Casimir bounds for a Heisenberg magnet on a graph of six sites and seven bonds

Site i has spin sᵢ and spin vector Sᵢ (ħ = 1). Enclose the lowest eigenvalue E₀ of
  (a) H = S₁·S₂ + S₂·S₃ + S₂·S₄ + S₃·S₄ + S₃·S₅ + S₄·S₅ + S₅·S₆, with spin 1/2 on sites 1, 3, 4 and 6; 3/2 on sites 2 and 5
  (b) H = S₁·S₂ + S₂·S₃ + S₂·S₄ + S₃·S₄ + S₃·S₅ + S₄·S₅ + S₅·S₆, with all spins 1/2
  (c) H = S₁·S₂ + S₂·S₃ + S₂·S₄ + S₃·S₄ + S₃·S₅ + S₄·S₅ + S₅·S₆, with all spins 5/2
  (d) H = S₁·S₂ + S₂·S₃ + S₂·S₄ + S₃·S₄ + S₃·S₅ + S₄·S₅ + S₅·S₆, with spin 1/2 on sites 1, 2, 5 and 6; 1 on sites 3 and 4

Bounds are rounded outwards (lower ones down, upper ones up). Percentages come from the rounded numbers as printed.

(a) Giving each term its own lowest eigenvalue, E₀ ≥ −33/4. Larger blocks can do better, and the addition of angular momenta solves some of them.

If the spins of two groups of sites add up to p ≥ q, the scalar product of their spin vectors is at least −q(p + 1). Allowing stars (a site with some of its neighbours), write H as the sum of the left sides in
  S₁·S₂ ≥ −(1/2)·(5/2) = −5/4
  S₅·S₆ ≥ −5/4
  S₃·(S₂ + S₅) ≥ −(1/2)·4 = −2
  S₄·(S₂ + S₃ + S₅) ≥ −(1/2)·(9/2) = −9/4
So E₀ ≥ −27/4 = −6.75. Allowing fully connected groups gains nothing. Allowing bipartite blocks (two groups with every bond between them) gains nothing.

For an upper bound, take the state with
  S₂ + S₅ (spin 3) and S₃ + S₄ + S₆ (spin 3/2) coupled to spin 3/2 up, with scalar product −6 and ⟨S₂ᶻ⟩ = ⟨S₅ᶻ⟩ = 6/5, ⟨S₃ᶻ⟩ = ⟨S₄ᶻ⟩ = ⟨S₆ᶻ⟩ = −3/10
  S₁ᶻ = −1/2
In a group of sites at its largest spin p, Sᵢ acts as sᵢ/p times the group's spin, and an inner bond gives sᵢsⱼ. The moments follow from a rule: if spins p and q are coupled to total spin S with Sᶻ = S, the first has the mean z component [S(S+1) + p(p+1) − q(q+1)]/(2S + 2). A bond between separate factors of the state gives ⟨Sᵢᶻ⟩⟨Sⱼᶻ⟩. This gives ⟨H⟩ = (−1/2)·(6/5) − 1 − 1 + 1/4 − 1 − 1 − 1 = −5.35.

Hence −6.75 ≤ E₀ ≤ −5.35, a gap of 26% of the trial energy's depth below the spectrum's mean (at 0). Numerically (uncertified) E₀ ≈ −6.0877, so the upper bound has 53% of the slack.

(b) Term by term, E₀ ≥ −21/4.

Allowing stars, write H as the sum of the left sides in
  S₃·S₄ ≥ −(1/2)·(3/2) = −3/4
  S₂·(S₁ + S₃ + S₄) ≥ −5/4
  S₅·(S₃ + S₄ + S₆) ≥ −5/4
So E₀ ≥ −13/4 = −3.25.

Over all pairs of a group with total spin S, Σ Sᵢ·Sⱼ = [S(S+1) − Σ sᵢ(sᵢ+1)]/2. Allowing fully connected groups, write H as the sum of the left sides in
  S₁·S₂ ≥ −3/4
  S₅·(S₃ + S₄ + S₆) ≥ −5/4
  S₂·S₃ + S₂·S₄ + S₃·S₄ ≥ (3/4 − 3·(3/4))/2 = −3/4
So E₀ ≥ −11/4 = −2.75. Allowing bipartite blocks gains nothing.

For an upper bound, take the state with
  the singlets S₁·S₂ = S₃·S₄ = S₅·S₆ = −3/4
This gives ⟨H⟩ = −3/4 − 3/4 − 3/4 = −9/4 = −2.25.

Hence −2.75 ≤ E₀ ≤ −2.25, a gap of 22% of the trial energy's depth below the spectrum's mean (at 0). Numerically E₀ ≈ −2.2500, so the lower bound has all of the slack.

(c) Term by term, E₀ ≥ −245/4.

Allowing stars, write H as the sum of the left sides in
  (1/2)S₁·S₂ ≥ −(1/2)·(5/2)·(7/2) = −35/8
  (1/2)S₅·S₆ ≥ −35/8
  (1/2)S₂·(S₁ + S₃ + S₄) ≥ −(1/2)·(5/2)·(17/2) = −85/8
  (1/2)S₃·(S₂ + S₄ + S₅) ≥ −85/8
  (1/2)S₄·(S₂ + S₃ + S₅) ≥ −85/8
  (1/2)S₅·(S₃ + S₄ + S₆) ≥ −85/8
The shared terms add up: 1/2 + 1/2 = 1 for S₁·S₂, S₅·S₆, S₂·S₃, S₂·S₄, S₃·S₄, S₃·S₅, S₄·S₅. So E₀ ≥ −205/4 = −51.25.

Allowing fully connected groups, write H as the sum of the left sides in
  S₅·S₆ ≥ −(5/2)·(7/2) = −35/4
  S₂·(S₁ + S₃ + S₄) ≥ −(5/2)·(17/2) = −85/4
  S₃·S₄ + S₃·S₅ + S₄·S₅ ≥ (3/4 − 3·(35/4))/2 = −51/4
So E₀ ≥ −171/4 = −42.75. Allowing bipartite blocks gains nothing.

For an upper bound, take the state with
  S₃ + S₄ + S₆ (spin 15/2) and S₂ + S₅ (spin 5) coupled to spin 5/2 up, with scalar product −85/2 and ⟨S₂ᶻ⟩ = ⟨S₅ᶻ⟩ = −25/14, ⟨S₃ᶻ⟩ = ⟨S₄ᶻ⟩ = ⟨S₆ᶻ⟩ = 85/42
  S₁ᶻ = 5/2
This gives ⟨H⟩ = (5/2)·(−25/14) − 85/12 − 85/12 + 25/4 − 85/12 − 85/12 − 85/12 = −2825/84 ≤ −33.6309.

Hence −42.75 ≤ E₀ ≤ −33.6309, a gap of 27% of the trial energy's depth below the spectrum's mean (at 0).

(d) Term by term, E₀ ≥ −15/2.

Allowing stars, write H as the sum of the left sides in
  S₃·S₄ ≥ −1·2 = −2
  S₂·(S₁ + S₃ + S₄) ≥ −(1/2)·(7/2) = −7/4
  S₅·(S₃ + S₄ + S₆) ≥ −7/4
So E₀ ≥ −11/2 = −5.5.

Allowing fully connected groups, write H as the sum of the left sides in
  S₅·S₆ ≥ −(1/2)·(3/2) = −3/4
  S₂·(S₁ + S₃ + S₄) ≥ −7/4
  S₃·S₄ + S₃·S₅ + S₄·S₅ ≥ (3/4 − 2·2 − 3/4)/2 = −2
So E₀ ≥ −9/2 = −4.5. Allowing bipartite blocks gains nothing.

For an upper bound, take the state with
  the singlets S₁·S₂ = S₅·S₆ = −3/4, S₃·S₄ = −2
This gives ⟨H⟩ = −3/4 − 2 − 3/4 = −7/2 = −3.5.

Hence −4.5 ≤ E₀ ≤ −3.5, a gap of 29% of the trial energy's depth below the spectrum's mean (at 0). Numerically E₀ ≈ −3.5000, so the lower bound has all of the slack.